Ground-state energy of a 13:1 mixture of point ions with Z = 1 and 3 in 3 dimensions

Classical point ions of the species P and Q, with charges Z = 1 and 3, fill space in the proportions 13:1. The pair energy is Z_i Z_j/r. A rigid background of charge density −1 neutralizes them, so a formula unit takes the volume 16. Bound E₀, the infimum of the energy per formula unit P₁₃Q over all periodic arrangements, with any cell.

Bounds are rounded outwards (lower ones down, upper ones up). Gaps and other differences come from the printed bounds.

Spread each charge over a ball of radius a. That can only lower the repulsions, and the smeared system's field energy is nonnegative. Undoing the self-energy and the change in the background's attraction leaves −3Z²/(5a) − 2πZa²/5 per particle (Onsager, Lieb and Narnhofer). With one radius for all, the best volume is ΣZ²/ΣZ = 22/16, so a = 0.6898 and E₀ ≥ −28.703 (bounds use the unrounded a). It's better to let each cover just the background that it neutralizes, which gives −0.9Z²/a:
species | a | bound per particle | number
P | 0.62035 | −1.45080 | 13
Q | 0.89470 | −9.05332 | 1
The sum is E₀ ≥ −27.914.

Neutral crystals can coexist as thick slabs, and their energies add. The table gives Ewald energies per particle. It has the pure crystals and the best compounds tried (overall or for this composition), whose free parameters are tuned within a range.
formula | structure type | if unmixed | change | value, at most
P | bcc | – | – | −1.444230
Q | bcc | – | – | −9.012363
PQ | CsCl | −5.228297 | 0.0021 | −5.226245
PQ₂ | MoSi₂ (c/a = 3.48) | −6.489652 | 0.0016 | −6.488032
P₅Q | CaCu₅ (c/a = 0.71) | −2.705586 | −0.0021 | −2.707682
P₁₃Q | NaZn₁₃ | −1.984811 | 0.00018 | −1.984636
The lowest combination with the right composition is 8 P + P₅Q, with E ≤ −27.7999. Here P₅Q is P6/mmm with a = 2.356 and c/a = 0.706, Q at (0, 0, 0), P at (1/3, 2/3, 0) and (1/2, 0, 1/2). This state is 0.1141 above the better smearing bound. Overlaps account (from unrounded values) for 23.4% (P–P), 4.1% (P–Q) and 0.3% (Q–Q), and field energy for the rest.

More generally, replace each pair energy by a smooth h_ij(r) that is no larger. If the matrix of Fourier transforms ĥ_ij(k) is positive semidefinite, the sum of h over all pairs and self-pairs is a sum of squares over k, so keeping k = 0 alone gives E₀ ≥ [Σ n_i n_j ∫(h_ij − v_ij)/16 − Σ n_i h_ii(0)]/2, where n = 13, 1 and v_ij is the true pair energy. A semidefinite program takes h_ij as a Gaussian-smoothed pair energy plus a polynomial in r² times a Gaussian, and interval arithmetic verifies it. Its dual is the relaxed optimum, a set of neighbour shells (uncertified, and counted only above 0.02 neighbours) that no crystal need have. The uniform balls aren't among these functions, which is why a low degree can do worse. The table has the nearest shell of each kind of pair. Gaps are relative to the size of the upper bound.
method | P around P | Q around P | Q around Q | lower bound | gap | seconds (per Gaussian width)
one radius | – | – | – | −28.703 | 3.2% | –
own radii | – | – | – | −27.914 | 0.41% | –
degree 3 | 13.3 at 1.15 | 94.4 at 2.01 | – | −28.025 | 0.81% | 0.1
degree 7 | 11.7 at 1.14 | 1.38 at 1.42 | 3.55 at 1.70 | −27.8829 | 0.30% | 0.2
degree 15 | 11.1 at 1.14 | 1.63 at 1.41 | 5.22 at 2.50 | −27.8681 | 0.25% | 0.5
degree 25 | 11.1 at 1.14 | 1.63 at 1.41 | 12.2 at 2.47 | −27.8677 | 0.24% | 0.9
So −27.8677 ≤ E₀ ≤ −27.7999. For comparison, P has 8 P around P at 1.09; P₅Q has 4.8 P around P at 1.07, 1.2 Q around P at 1.36 and 2 Q around Q at 1.66.

Do the species mix? For one species with Z = 1 at density 1, the same method proves an energy ε of at least −1.448107 per particle. By scaling, a fully separated state, whatever its crystals, has E ≥ Σ n Z^(5/3) ε ≥ −27.8620, and the pure crystals above give E ≤ −27.7873. No trial state here is below −27.8620, so the bounds only show that mixing saves at most 0.0804 per formula unit.